Boundary terms in a cluster bound for the spinless t–V model on a chain with four-rings and four sites per cell at n = 1/4

Spinless fermions move on an infinite one-dimensional lattice with sites A, B, C and D in each cell. Each cell's bonds, with the far end's cell offset in brackets, are of four types:
  α: A–D, B–D
  β: C–D
  γ: A–A(1), B–B(1)
  δ: D–D(1)
Coordination numbers are 3 for A and B, 1 for C, and 5 for D.

  H = Σ_bonds [−t T_ij + V n_i n_j],

with T_ij = c†_i c_j + h.c. and n_i = c†_i c_i. Here t = 1 and V = 2. There are n = 1/4 fermions per site, or 1 per cell, and e is the ground-state energy per site.

Take the cluster A0 D0 A1 B1 C1 D1 A2 D2, with sites numbered 1 to 8 in that order. Sites are named by position, so B1 is site B of cell 1. Which equalities between the means of equivalent operators raise its lower bound on e most, once the weights of H's own terms are optimized?

Bounds are rounded outwards (lower ones down, upper ones up). Gaps and percentages come from the printed numbers.

Averaging a ground state over the lattice's symmetries keeps its energy and gives equivalent terms equal means. The equivalent sites are A ~ B. So if a cluster operator h has the same total coefficient, for each type of term, as one cell of H − μ Σ n_i, then 4e − μ = ⟨h⟩, which is at least the lowest level λ of h over all sectors of particle number. Each bound has its own best μ, and a cluster's means refer to a mixture of the lowest states of h with the right density. The cluster has the bonds α 12 36 46 78, β 56, γ 13 37, δ 26 68. Equal weights give
  h = −0.5(T_12 + T_26 + T_36 + T_46 + T_68 + T_78) − (T_13 + T_37 + T_56) + (n_1 n_2 + n_2 n_6 + n_3 n_6 + n_4 n_6 + n_6 n_8 + n_7 n_8) + 2(n_1 n_3 + n_3 n_7 + n_5 n_6) − μ[0.5(n_1 + n_3 + n_4 + n_7) + n_5 + (1/3)(n_2 + n_6 + n_8)],
and e ≥ −0.6332 at μ ≈ −0.99. The largest sector has 70 states. Some of the means that should agree are (uncertified)
  T_12 0.103, T_36 0.043, T_46 0.507;
  n_1 n_2 0.013, n_3 n_6 0.172, n_4 n_6 0.003;
  n_1 0.288, n_3 0.392, n_4 0.138;
  n_2 0.087, n_6 0.496.
The optimized weights, at μ = −0.58, round to
  h = −0.82(T_12 + T_78)/2 − 1.06 T_36 − 0.12 T_46 − T_56 − 2(T_13 + T_37)/2 − (T_26 + T_68)/2 + 0.26(n_1 n_2 + n_7 n_8)/2 + 2.49 n_3 n_6 + 1.25 n_4 n_6 + 2 n_5 n_6 + 4(n_1 n_3 + n_3 n_7)/2 + 2(n_2 n_6 + n_6 n_8)/2 + 0.54(n_1 + n_7)/2 + 0.76 n_3 − 0.14 n_4 + 0.58 n_5 + 0.07(n_2 + n_8)/2 + 0.51 n_6.
With 0, 1, 2, … fermions the lowest levels are about 0.00, −1.560, −1.561, −1.561, −1.39, −0.90, 0.26, 5.15, 14.32. The proved minimum gives e ≥ [−1.5615 − 0.58]/4 ≥ −0.5354. A separate certificate, not shown, has less rounded coefficients, and its own minimum over all particle numbers gives −0.5351.

Upper bounds come from trial states. Uncorrelated sites, filled at random, have energy 0.1875. A Hartree–Fock state with about equal densities on equivalent sites gives e ≤ −0.4300. Matrix-product states of bond dimension 16, 40 and 100 give e ≤ −0.4436, −0.4500 and −0.4515. A gap is the distance from a lower bound to −0.4515, relative to the energy 0.1875 + 0.4515 = 0.6390 gained over the uncorrelated sites.

If operators F and G are equivalent in the lattice, a multiple of F − G may be added to h, and the best one forces ⟨F⟩ = ⟨G⟩. Below, operators are averaged over the permutations generated by (1 7)(2 8). For the five types of operator whose means disagree most, among simple ones on up to three orbitals, imposing just the most violated relation gives
  T_45 − T_35, with mean 0.239: e ≥ −0.5290;
  n_3 T_45 − n_4 T_35, with mean 0.067: e ≥ −0.5326;
  n_2 T_38 − n_2 T_48, with mean 0.054: e ≥ −0.5342;
  n_3 T_56 − n_4 T_56, with mean 0.044: e ≥ −0.5303;
  n_3 n_5 − n_4 n_5, with mean 0.041: e ≥ −0.5314.
Each step below makes such trials and keeps the best, reoptimizing all coefficients. An arrow is a translation, and ~ another symmetry.
step | F | G | their sites | ⟨F⟩, ⟨G⟩ before | both after | lower bound | its rise as a share of the starting gap
1 | T_45 | T_35 | B1 C1 ~ A1 C1 | 0.347, 0.108 | 0.172 | −0.5290 | 7.3%
2 | n_2 T_35 | n_2 T_45 | D0 A1 C1 ~ D0 B1 C1 | 0.037, −0.020 | 0.026 | −0.5262 | 3.3%
3 | n_4 T_36 | n_3 T_46 | B1 A1 D1 ~ A1 B1 D1 | 0.104, 0.077 | 0.087 | −0.5246 | 1.9%
4 | T_23 | T_16 | D0 A1 ~ A0 D1 | 0.200, 0.166 | 0.184 | −0.5243 | 0.4%
5 | n_2 T_16 | n_6 T_24 | D0 A0 D1 ~ D1 D0 B1 | 0.012, −0.003 | 0.003 | −0.5231 | 1.4%
6 | T_24 | T_16 | D0 B1 ~ A0 D1 | 0.221, 0.185 | 0.188 | −0.5224 | 0.8%
7 | n_2 n_4 n_8 | n_2 n_3 n_8 | D0 B1 D2 ~ D0 A1 D2 | 0.020, 0.008 | 0.011 | −0.5221 | 0.4%
8 | n_1 T_23 | n_3 T_16 | A0 D0 A1 ~ A1 A0 D1 | −0.007, −0.015 | −0.013 | −0.5214 | 0.8%
9 | n_3 T_28 | n_4 T_28 | A1 D0 D2 ~ B1 D0 D2 | −0.066, −0.095 | −0.069 | −0.5213 | 0.1%
10 | n_2 T_38 | n_2 T_48 | D0 A1 D2 ~ D0 B1 D2 | 0.074, 0.053 | 0.072 | −0.5211 | 0.2%
11 | n_2 T_46 | n_6 T_12 | D0 B1 D1 ~ D1 A0 D0 | 0.052, 0.045 | 0.047 | −0.5210 | 0.1%
12 | n_1 T_26 | n_4 T_26 | A0 D0 D1 ~ B1 D0 D1 | 0.053, 0.047 | 0.050 | −0.5208 | 0.2%

At step 3 the largest mismatch, 0.060 between n_3 T_28 and n_4 T_28, would have gained 0.0003, against 0.0016 for the one kept.

Optimizing the weights of H's terms imposes 7 relations and gives −0.5351. Whole families add to that:
family | more relations | lower bound | share of that gap closed
+ n_k T_ij | 23 | −0.5227 | 15%
+ T_ij | 3 | −0.5286 | 7.8%
+ n_i n_j | 3 | −0.5312 | 4.7%
+ n_k n_i n_j | 7 | −0.5333 | 2.2%
+ the families on up to two orbitals together | 6 | −0.5272 | 9.4%
+ the families on up to three orbitals together | 36 | −0.5203 | 18%
The single families' largest mismatches at the optimized weights are n_3 T_45 0.119 against n_4 T_35 0.052; T_45 0.347 against T_35 0.108; n_3 n_5 0.048 against n_4 n_5 0.007; n_2 n_4 n_8 0.016 against n_2 n_3 n_8 0.002.
The last row took 0.3 s from a warm start, and the twelve chosen relations reach 97% of its gain over their starting point.

The gap 0.0688 of the best bound splits among the terms of H by the difference of their uncertified means:
term | coefficient per site | mean in the bound | in the best trial state | part of the gap
T_ij on α bonds | −0.5 | 0.315 | 0.344 | −0.015
n_i n_j on α bonds | 1 | 0.031 | 0.024 | −0.007
T_ij on β bonds | −0.25 | 0.372 | 0.369 | 0.001
n_i n_j on β bonds | 0.5 | 0.001 | 0.006 | 0.003
T_ij on γ bonds | −0.5 | 0.501 | 0.395 | 0.053
n_i n_j on γ bonds | 1 | 0.012 | 0.020 | 0.008
T_ij on δ bonds | −0.25 | 0.301 | 0.221 | 0.020
n_i n_j on δ bonds | 0.5 | 0.026 | 0.037 | 0.006

Result: −0.5203 ≤ e ≤ −0.4515, a gap of 11%. The lower bound comes from adding the families on up to three orbitals together, by a separate certificate that is not shown. The best mean-field energy found, −0.4300, is too high by 0.0215 to 0.0903.